Choosing moments to bound the energy of a C₁₂H₁₂ hydrocarbon with one hexagon in the Pariser–Parr–Pople model

The molecule is C₁₂H₁₂, with the SMILES C=CC(C=C)=Cc1ccccc1. Its 12 carbons, numbered in that order, have one π orbital each, and the 12 bonds are 1–2–3–4–5, 6–7–…–12, 3–6 and 7–12. The Hamiltonian is H = −Σ tᵢⱼhᵢⱼ + U Σ nᵢ↑nᵢ↓ + Σ Vᵢⱼ(nᵢ − 1)(nⱼ − 1), where hᵢⱼ = Σσ (c†ᵢσ cⱼσ + h.c.) hops along a bond. The hopping tᵢⱼ is 2.6 eV on 1–2, 3–6 and 4–5, 2.2 eV on 2–3, 3–4 and 6–7, and 2.4 eV on the other bonds, with U = 11.13 eV. The geometry is idealized as flat, with bonds of 1.4 Å, regular rings, radial bonds from the rings and 120° angles in the chains; 1–2–3–4, 6–3–4–5, 2–3–6–7 and 3–6–7–12 are trans. The last sum has each pair of atoms once. At r Å apart, Vᵢⱼ is the Mataga–Nishimoto form U/(1 + Ur/14.4) rounded to 0.01 eV, which at the shortest distances gives 5.35 eV at 1.40 Å, 3.87 eV at 2.425 Å and 3.52 eV at 2.80 Å.

E₀ is the lowest energy of this finite lattice model with 12 π electrons. Which of nine families of constraints raise a lower bound on it most cheaply?

Bounds are rounded outwards (lower ones down, upper ones up). Unless stated otherwise, gaps and percentages come from the printed numbers.

The Hückel levels are ±5.223, ±4.462, ±2.883, ±2.600, ±2.400 and ±1.159 eV, so 12 free electrons close a shell below a gap of 2.318 eV, at a total of −37.45 eV. With the interaction, the best determinant found, which breaks spin symmetry with |n↑ − n↓| up to 0.58, gives E₀ ≤ −19.903 eV, and a Lanczos vector of spin 0 over 853,776 determinants gives E₀ ≤ −22.916 eV. Their difference, 3.013 eV, serves as the correlation energy.

A ground state makes the matrix ⟨A†B⟩ positive semidefinite for A, B in any list of operators, and has ⟨A†(Σnᵢ − 12)⟩ = 0, so the least ⟨H⟩ under these conditions is a lower bound. The first list has 1, cᵢσ, nᵢ, nᵢ↑nᵢ↓, cᵢ↑cᵢ↓, the spins Sᵢ and their adjoints. Averaging over spin rotations and particle–hole conjugation leaves 312 unknown moments, and the bound is −37.454 eV, which up to rounding is no better than dropping the interaction. No state has the optimal moments found. They make atom 2 empty, single and double with probabilities p₀ = 0.000, p₁ = 1.000 and p₂ = 0.000, for which Cauchy–Schwarz limits √(⟨h₁₂⟩² + ⟨h₂₃⟩²) to √(8p₁)(√p₀ + √p₂) = 0.00, yet they have √(1.838² + 0.762²) = 1.99.

At atom 3 the equations of motion are
  [c₃↑, H] = −2.2c₂↑ − 2.2c₄↑ − 2.6c₆↑ + 11.13n₃↓c₃↑ + φc₃↑,
  [n₃↓c₃↑, H] = 11.13n₃↓c₃↑ + φn₃↓c₃↑ − 2.2(n₃↓c₂↑ − S⁻₃c₂↓ + c†₂↓c₃↑c₃↓) − 2.2(n₃↓c₄↑ − S⁻₃c₄↓ + c†₄↓c₃↑c₃↓) − 2.6(n₃↓c₆↑ − S⁻₃c₆↓ + c†₆↓c₃↑c₃↓),
where φ = 5.35(n₂ − 1) + 5.35(n₄ − 1) + 5.35(n₆ − 1) + 3.87(n₁ − 1) + … is the potential of the other atoms.
They suggest some of these nine candidates, each taken together with adjoints, spin-rotated images and i ↔ j:
- Hubbard operators: nᵢ↓cᵢ↑ on the 12 atoms
- bond hops: c†ᵢσ cⱼσ′ on the 12 bonds
- spin-dressed electrons: Sᶻᵢcⱼ↑ + S⁻ᵢcⱼ↓ on the 12 bonds
- pair-dressed holes: c†ⱼ↓cᵢ↑cᵢ↓ on the 12 bonds
- spin twists: Sᵢ×Sⱼ on the 12 bonds
- assisted hops: Σσ (nᵢ,−σ − ½)c†ᵢσ cⱼσ on the 12 bonds
- distant charge dressings: nᵢcₖ↑ on the 14 pairs i, k two bonds apart
- two-site density matrices: ρ ⪰ 0 on the 12 bonds
- three-site density matrices: ρ ⪰ 0 on the 14 connected triples

Each round tries every candidate left. The table gives the share of the remaining gap that it closes, and in brackets the moments that it adds. Of those that close at least 2% and a third of the round's largest share, the best per added moment is kept. A row ends when its family is kept. We stop after six rounds. Figures for sets whose bounds aren't printed use unrounded values.

candidate | round 1 | round 2 | round 3 | round 4 | round 5 | round 6
Hubbard operators | 77% (96) | 66% (84)
bond hops | 89% (370) | 83% (370) | 56% (370)
spin-dressed electrons | 0% (250) | 36% (238) | 32% (358) | 41% (344)
pair-dressed holes | 47% (224) | 20% (224) | 6% (344) | 18% (316) | 16% (552) | 7% (496)
spin twists | 0% (66) | 13% (66) | 0% (66) | 11% (198) | 5% (170) | 3% (156)
assisted hops | 43% (752) | 29% (740) | 14% (740) | 21% (712) | 16% (712) | 17% (600)
distant charge dressings | 0% (309) | 7% (309) | 24% (449) | 4% (449) | 12% (725) | 12% (669)
two-site density matrices | 35% (12)
three-site density matrices | 73% (516) | 59% (504) | 35% (476) | 22% (406) | 23% (350)

round | added | moments | largest block | seconds for the kept set | E₀ ≥ | gap/correlation energy
1 | two-site density matrices | 324 | 13 | 0.5 | −32.421 | 315%
2 | Hubbard operators | 408 | 24 | 0.5 | −26.182 | 108%
3 | bond hops | 778 | 25 | 0.9 | −24.343 | 47%
4 | spin-dressed electrons | 1122 | 48 | 2.0 | −23.762 | 28%
5 | three-site density matrices | 1472 | 48 | 7.0 | −23.564 | 22%
6 | assisted hops | 2072 | 49 | 14 | −23.456 | 18%

The spin-dressed electrons work together with the two-site density matrices: they raise the bound by under 0.001 eV in round 1, but by 3.462 eV in round 2. Once the Hubbard operators are in, the gain from bond hops falls from 7.860 eV to 1.839 eV. Leaving one family out of the final set multiplies its gap by 1.00 (two-site density matrices), 1.11 (Hubbard operators), 2.6 (bond hops), 1.64 (spin-dressed electrons), 1.32 (three-site density matrices) and 1.20 (assisted hops).

Here are some uncertified moments of the optima found, beside the trial state's. Spin correlations are left out where the energy needn't fix them yet.

moment | round 1 | round 2 | round 6 | trial state
⟨n₁↑n₁↓⟩ | 0.102 | 0.119 | 0.128 | 0.129
⟨n₂↑n₂↓⟩ | 0.102 | 0.149 | 0.148 | 0.147
⟨n₃↑n₃↓⟩ | 0.047 | 0.159 | 0.161 | 0.163
⟨n₄↑n₄↓⟩ | 0.102 | 0.146 | 0.148 | 0.147
⟨n₅↑n₅↓⟩ | 0.102 | 0.119 | 0.128 | 0.128
⟨n₆↑n₆↓⟩ | 0.047 | 0.133 | 0.143 | 0.147
⟨n₇↑n₇↓⟩ | 0.049 | 0.176 | 0.170 | 0.176
⟨h₁₂⟩ | 1.607 | 1.603 | 1.630 | 1.656
⟨h₂₃⟩ | 1.105 | 0.815 | 0.684 | 0.626
⟨h₃₄⟩ | 1.109 | 0.796 | 0.680 | 0.622
⟨h₃₆⟩ | 1.163 | 1.353 | 1.441 | 1.495
⟨h₄₅⟩ | 1.608 | 1.605 | 1.629 | 1.655
⟨h₆₇⟩ | 0.981 | 0.843 | 0.759 | 0.640
⟨h₇₈⟩ | 1.179 | 1.140 | 1.128 | 1.157
⟨S₁·S₂⟩ | – | – | −0.485 | −0.498
⟨S₂·S₃⟩ | – | – | −0.103 | −0.079
⟨S₃·S₄⟩ | – | – | −0.102 | −0.079
⟨S₃·S₆⟩ | – | – | −0.392 | −0.401
⟨S₄·S₅⟩ | – | – | −0.486 | −0.499
⟨S₆·S₇⟩ | – | – | −0.136 | −0.078

With the multipliers checked in interval arithmetic, the families kept give −23.456 ≤ E₀ ≤ −22.916 eV.